Does a stack of four dielectric layers reflect at every angle up to 90°?

An infinite stack of period 1 has thicknesses d = 0.4, 0.2, 0.3 and 0.1 and permittivities ε = 2.5, 4, 16 and 5. Let ν be the period over the vacuum wavelength, and λ = (2πν)². Light that has angle θ in vacuum obeys −(p u′)′ = λ w u, with p = 1 and w = ε − sin²θ for TE waves, or p = 1/ε and w = 1 − sin²θ/ε for TM waves. The first gap runs from ν₁ to ν₂. Is any frequency in it for both polarizations and all θ ≤ 90°?

Bounds are rounded outwards (lower ones down, upper ones up). Percentages come from the printed numbers.

As θ grows w falls, so by min–max every edge rises, and only ν₂ at 0° and ν₁ at 90° matter. At 0° the two polarizations have the same bands, so start there with TE. The edges are the two lowest antiperiodic eigenvalues λⱼ = 1/xⱼ, and by Hadamard's theorem the period's transfer matrix has (2 + tr T)/4 = Π(1 − λxⱼ). A layer with r = d/p, m = wd and φ² = λrm multiplies (u, pu′) by [[cos φ, r sin φ/φ], [−λm sin φ/φ, cos φ]]. The running product T is a power series with exact rational coefficients, shown here cut short and rounded:

through layer | r | m | T₁₁ | T₁₂ | T₂₁ | T₂₂
1 | 0.4 | 1 | 1 − 0.2λ + 0.0066667λ² | 0.4 − 0.026667λ | −λ + 0.066667λ² | 1 − 0.2λ + 0.0066667λ²
2 | 0.2 | 0.8 | 1 − 0.48λ + 0.0424λ² | 0.6 − 0.104λ | −1.8λ + 0.328λ² | 1 − 0.6λ + 0.0536λ²
3 | 0.3 | 4.8 | 1 − 1.74λ + 0.7024λ² | 0.9 − 0.788λ | −6.6λ + 5.08λ² | 1 − 4.2λ + 1.7624λ²
4 | 0.1 | 0.5 | 1 − 2.425λ + 1.2595λ² | 1 − 1.2313λ | −7.1λ + 6.1192λ² | 1 − 4.675λ + 2.2653λ²

The full, unrounded product has
(2 + tr T)/4 ≈ 1 − 1.775 λ + 0.881190 λ² − 0.175371 λ³ + 0.0187681 λ⁴ − 0.00125285 λ⁵ + …

The xⱼ are the Green's operator's eigenvalues, all positive, and Newton's identities give its traces sₙ = Σ xⱼⁿ:
s₁ = Σr Σm/4 = 1×7.1/4 = 1.775
s₂ ≈ 1.775 s₁ − 0.881190 × 2 ≈ 1.38825
s₃ ≈ 1.775 s₂ − 0.881190 s₁ + 0.175371 × 3 ≈ 1.42614
s₄ ≈ 1.775 s₃ − 0.881190 s₂ + 0.175371 s₁ − 0.0187681 × 4 ≈ 1.54430
s₅ ≈ 1.775 s₄ − 0.881190 s₃ + 0.175371 s₂ − 0.0187681 s₁ + 0.00125285 × 5 ≈ 1.70084

Since x₁ ≤ s₁, ν₁ ≥ 0.119 (Lyapunov, Krein). The ratio sₙ/sₙ₋₁ bounds x₁ from below, being a weighted mean of the xⱼ. Likewise the roots of (s₃ − xs₂)(s₅ − xs₄) = (s₄ − xs₃)² are Ritz values, and bound x₁ and x₂ from below. From these s₂ to s₅, x² − 1.4437x + 0.37067 ≈ 0, so x₁ ≥ 1.1096 and x₂ ≥ 0.334. Each leaves less of s₅ for the other: x₁⁵ + x₂⁵ ≤ s₅, with x₂ ≤ x₁, gives x₁ ≤ 1.1116 and x₂ ≤ 0.452. The exact traces confirm all four. Without rounding, in terms of ν = 1/(2π√x), and ending at other traces, against a true gap of about 0.10798 (uncertified, from the roots of 2 + tr T):

last trace | ν₁ | ν₂ | share of the gap proved
1 | ≥ 0.119 | ≥ 0.168 | none
2 | [0.146, 0.180] | ≥ 0.174 | none
3 | [0.1500, 0.1571] | ≥ 0.190 | 30.5%
4 | [0.1507, 0.1522] | [0.208, 0.391] | 51.7%
5 | [0.15095, 0.15109] | [0.237, 0.276] | 79.6%
6 | [0.1509885, 0.1509970] | [0.2531, 0.2617] | 94.6%
7 | [0.1509907, 0.1509913] | [0.2577, 0.2595] | 98.8%
8 | [0.1509908, 0.1509909] | [0.25873, 0.25906] | 99.8%
9 | [0.1509908, 0.1509909] | [0.258923, 0.258984] | 99.96%

For TM at 90°:

through layer | r | m | T₁₁ | T₁₂ | T₂₁ | T₂₂
1 | 1 | 0.24 | 1 − 0.12λ + 0.0024λ² | 1 − 0.04λ | −0.24λ + 0.0096λ² | 1 − 0.12λ + 0.0024λ²
2 | 0.8 | 0.15 | 1 − 0.372λ + 0.02172λ² | 1.8 − 0.212λ | −0.39λ + 0.045λ² | 1 − 0.33λ + 0.0192λ²
3 | 4.8 | 0.28125 | 1 − 2.919λ + 0.98596λ² | 6.6 − 4.091λ | −0.67125λ + 0.47616λ² | 1 − 1.5113λ + 0.49142λ²
4 | 0.5 | 0.08 | 1 − 3.2746λ + 1.2847λ² | 7.1 − 4.9820λ | −0.75125λ + 0.72363λ² | 1 − 2.0593λ + 0.85251λ²

The full, unrounded product has
(2 + tr T)/4 ≈ 1 − 1.33346875 λ + 0.5343076 λ² − 0.08563724 λ³ + 0.007365554 λ⁴ − 0.0003946487 λ⁵ + …

s₁ = Σr Σm/4 = 7.1×0.75125/4 = 1.33346875
s₂ ≈ 1.33346875 s₁ − 0.5343076 × 2 ≈ 0.7095237
s₃ ≈ 1.33346875 s₂ − 0.5343076 s₁ + 0.08563724 × 3 ≈ 0.4905569
s₄ ≈ 1.33346875 s₃ − 0.5343076 s₂ + 0.08563724 s₁ − 0.007365554 × 4 ≈ 0.3597708
s₅ ≈ 1.33346875 s₄ − 0.5343076 s₃ + 0.08563724 s₂ − 0.007365554 s₁ + 0.0003946487 × 5 ≈ 0.2705480

From these s₂ to s₅, x² − 1.05830x + 0.224637 ≈ 0, so x₁ ≥ 0.76444 and x₂ ≥ 0.293. Then x₁ ≤ 0.76870 and x₂ ≤ 0.395. The exact traces confirm all four. Without rounding, in terms of ν = 1/(2π√x), and ending at other traces, against a true gap of about 0.09256:

last trace | ν₁ | ν₂ | share of the gap proved
1 | ≥ 0.137 | ≥ 0.194 | none
2 | [0.173, 0.219] | ≥ 0.206 | none
3 | [0.179, 0.192] | ≥ 0.215 | 24.8%
4 | [0.1808, 0.1847] | [0.228, 0.441] | 46.8%
5 | [0.18153, 0.18204] | [0.253, 0.294] | 76.7%
6 | [0.181663, 0.181703] | [0.2691, 0.2772] | 94.4%
7 | [0.1816749, 0.1816779] | [0.2733, 0.2747] | 99.0%
8 | [0.1816758, 0.1816761] | [0.27408, 0.27432] | 99.8%
9 | [0.1816758, 0.1816759] | [0.274211, 0.274250] | 99.97%

So ν₁ at 90° lies in [0.1816758, 0.1816759] for TM, and nine traces likewise put it in [0.1581, 0.1582] for TE, against [0.258923, 0.258984] for ν₂ at 0°. Hence 0.1816759 < ν < 0.258923 is in the gap throughout, which is 72% of the gap proved at 0°.